Is there a complete gap above band 6 of a hexagonal lattice with space group P6/m?

An atom in the infinite continuum has H = −∇² + V with

V = 2.5 [cos x + cos y + cos(x − y)] cos z + [cos(3x − y) + cos(2x − 3y) + cos(x + 2y)].

The coordinates are the phases bᵢ·r of the cell's reciprocal basis, so ∇² = ∂x² + ∂x∂y + ∂y² + 0.5∂z², with energies in units of ħ²b₁²/2m. Reciprocal vectors G = (h, j, l) have integer entries, and |G|² = h² + hj + j² + 0.5l². Bound Δ = min E₇(k) − max E₆(k), over the whole Brillouin zone of the primitive cell.

Bounds are rounded outwards (lower ones down, upper ones up), and squared distances are rounded up. Percentages and bounds on Δ come from the printed numbers, unless marked “before rounding” or “by slope”.

Term by term V ≥ −(2.5×3 + 1×3) = −10.5, and subdividing the cell proves V ≥ v = −6.15. Treated as separate oscillators (uncertified), the wells give Δ ≈ 1.6.

well at (in units of π) | per primitive cell | V | curvatures κ | quanta √(2κ) | lowest level
(0.32, 0.06, 1) | 6 | −6.15 | 1.56, 2.76, 8.34 | 1.77, 2.35, 4.08 | −2.05
(2/3, 4/3, 0) | 2 | −5.25 | 1.88, 7.13, 7.13 | 1.94, 3.78, 3.78 | −0.50

Symmetry and time reversal leave 1/12 of the zone, a polyhedron with corners Γ = (0, 0, 0), A = (0, 0, 1/2), K′ = (2/3, −1/3, 0), K = (1/3, 1/3, 0), H′ = (2/3, −1/3, 1/2) and H = (1/3, 1/3, 1/2), where |k|² ≤ 11/24. Plane waves up to a cutoff give upper bounds. On the rest H(k) ≥ d(G) = (|G| − |k|max)² − 6.15. If every d exceeds −0.4, subtracting Σ V|G⟩⟨G|V/(d + 0.4) over them (Schur) gives a lower matrix, whose levels below −0.4 are lower bounds at every k. Where a coarse search puts the edges, the two matrices give:

G² up to | waves | least d | E₆ at H′ | E₇ at K′
2 | 23 | (√3 − 0.677)² − 6.15 ≈ −5.0 | ≤ 0.478, no lower bound | ≤ 0.633, no lower bound
4.5 | 73 | (√5 − 0.677)² − 6.15 ≈ −3.7 | ≤ −0.516, no lower bound | ≤ −0.238, no lower bound
7.5 | 157 | (√8 − 0.677)² − 6.15 ≈ −1.5 | ≤ −0.991, no lower bound | ≤ −0.422, no lower bound
11.5 | 273 | (√12 − 0.677)² − 6.15 ≈ 1.6 | [−1.328, −1.121] | [−0.689, −0.466]
16 | 443 | (√16.5 − 0.677)² − 6.15 ≈ 5.3 | [−1.191, −1.164] | [−0.534, −0.507]

With 443 waves, the symmetry points and corners show that Δ ≤ −0.507 + 1.189 = 0.682:

k | levels for V = 0 | lower bands, roughly | E₆ | E₇
Γ | 0, 1/2 (×2), 1 (×6) | −3.30, −1.80, −1.80, −1.71, −1.37 | [−1.192, −1.174] | [−0.520, −0.502]
A | 1/8 (×2), 9/8 (×14) | −3.30, −1.80, −1.80, −1.71, −1.36 | [−1.189, −1.167] | [−0.519, −0.501]
M = (1/2, 0, 0) | 1/4 (×2), 3/4 (×6) | −3.30, −1.81, −1.80, −1.62, −1.52 | [−1.189, −1.167] | [−0.527, −0.503]
K′ | 1/3 (×3), 5/6 (×6) | −3.30, −1.81, −1.81, −1.57, −1.57 | [−1.189, −1.165] | [−0.534, −0.507]
L = (1/2, 0, 1/2) | 3/8 (×4), 7/8 (×4) | −3.30, −1.81, −1.80, −1.62, −1.52 | [−1.190, −1.164] | [−0.532, −0.506]
H′ | 11/24 (×6), 35/24 (×12) | −3.30, −1.80, −1.80, −1.57, −1.57 | [−1.191, −1.164] | [−0.529, −0.501]

In between, use that H(k) − |k|² is affine in k. Cut the domain into eight cells and freeze the six lowest states of each centre. Their top Ritz value is at least E₆ and convex in k, so the corners prove E₆ ≤ −0.970:

corners (worst 6 cells) | top Ritz value there
Γ, A, H′, H | −0.970, −1.088, −1.001, −1.001
(1/6, 1/6, 1/4), K′, (1/3, −1/6, 1/4), H | −1.133, −1.003, −1.133, −0.999
Γ, K′, K, (1/6, 1/6, 1/4) | −1.074, −1.022, −1.062, −1.119
(1/3, −1/6, 1/4), (1/2, 0, 1/4), H′, H | −1.105, −1.145, −1.080, −1.037
Γ, K′, (1/3, −1/6, 1/4), (1/6, 1/6, 1/4) | −1.093, −1.039, −1.148, −1.107
(1/6, 1/6, 1/4), K′, K, (1/2, 0, 1/4) | −1.107, −1.041, −1.082, −1.145

For E₇, cut the domain afresh, and in each cell add to the lower matrix a large multiple of the projector on the centre's six lowest states. That has rank six, so the least eigenvalue μ is still at most E₇. For any point c, μ − |k − c|² is concave in k, so its least value at the corners bounds the whole cell. With rounded entries this gives E₇ ≥ −0.751:

corners (worst 6 cells) | μ there | c | squared distance to c | least difference
(1/6, 1/6, 1/4), K′, K, H | −0.544, −0.690, −0.565, −0.562 | (0.55, −0.09, 0.18) | 0.117, 0.061, 0.151, 0.186 | −0.751
Γ, K′, K, (1/6, 1/6, 1/4) | −0.649, −0.630, −0.598, −0.548 | (0.31, −0.03, 0) | 0.088, 0.112, 0.142, 0.063 | −0.742
(1/3, −1/6, 1/4), A, H′, H | −0.548, −0.648, −0.587, −0.638 | (0.27, 0.05, 0.5) | 0.069, 0.089, 0.153, 0.103 | −0.741
(1/6, 1/6, 1/4), K′, (1/3, −1/6, 1/4), H | −0.569, −0.614, −0.570, −0.617 | (0.5, 0, 0.25) | 0.084, 0.115, 0.084, 0.115 | −0.732
Γ, A, (1/3, −1/6, 1/4), H | −0.584, −0.582, −0.559, −0.597 | (0.17, 0.17, 0.26) | 0.121, 0.116, 0.086, 0.109 | −0.706
(1/3, −1/6, 1/4), (1/2, 0, 1/4), H′, H | −0.567, −0.532, −0.589, −0.637 | (0.48, 0.05, 0.5) | 0.132, 0.034, 0.111, 0.061 | −0.700

Conversely, E₆ ≥ −1.189 at A and E₇ ≤ −0.507 at K, so Δ ≤ 0.682. The slack is the distance to that, as a share of its size. Now bisect the worst cell repeatedly, each half keeping its parent's bound if that is better. Here the corner values and distances aren't rounded. For comparison, the last column uses only that √(E + 6.15) has slope at most 1 in k, with at least as many cells.

cells | max E₆ ≤ | min E₇ ≥ | Δ ≥ | slack | time | Δ ≥, by slope
3 + 3 | −0.951 | −0.796 | 0.155 | 77% | 0.4 s | −3.234
8 + 8 | −0.970 | −0.750 | 0.220 | 68% | 1.3 s | −2.965
40 + 40 | −1.110 | −0.595 | 0.515 | 24% | 8.8 s | −1.312
200 + 200 | −1.143 | −0.563 | 0.580 | 15% | 47 s | −0.664
200 + 800 | −1.143 | −0.540 | 0.603 | 12% | 160 s | −0.229

So 0.603 ≤ Δ ≤ 0.682, and the gap is complete. Before rounding, the cutoff's uncertainty in the two levels behind the upper bound makes up 61% of this interval. The cells that could still hold the edges are too spread out to locate them.

The same proof at other depths gives:

V scaled by | max E₆ | min E₇ | Δ
0.25 | [0.793, 0.814] | [0.687, 0.697] | [−0.127, −0.096]
0.5 | [0.287, 0.315] | [0.412, 0.421] | [0.097, 0.134]
0.75 | [−0.377, −0.349] | [−0.020, 0.015] | [0.329, 0.392]
1 | [−1.189, −1.143] | [−0.540, −0.507] | [0.603, 0.682]

The gap opens between 0.25 and 0.5 times this depth.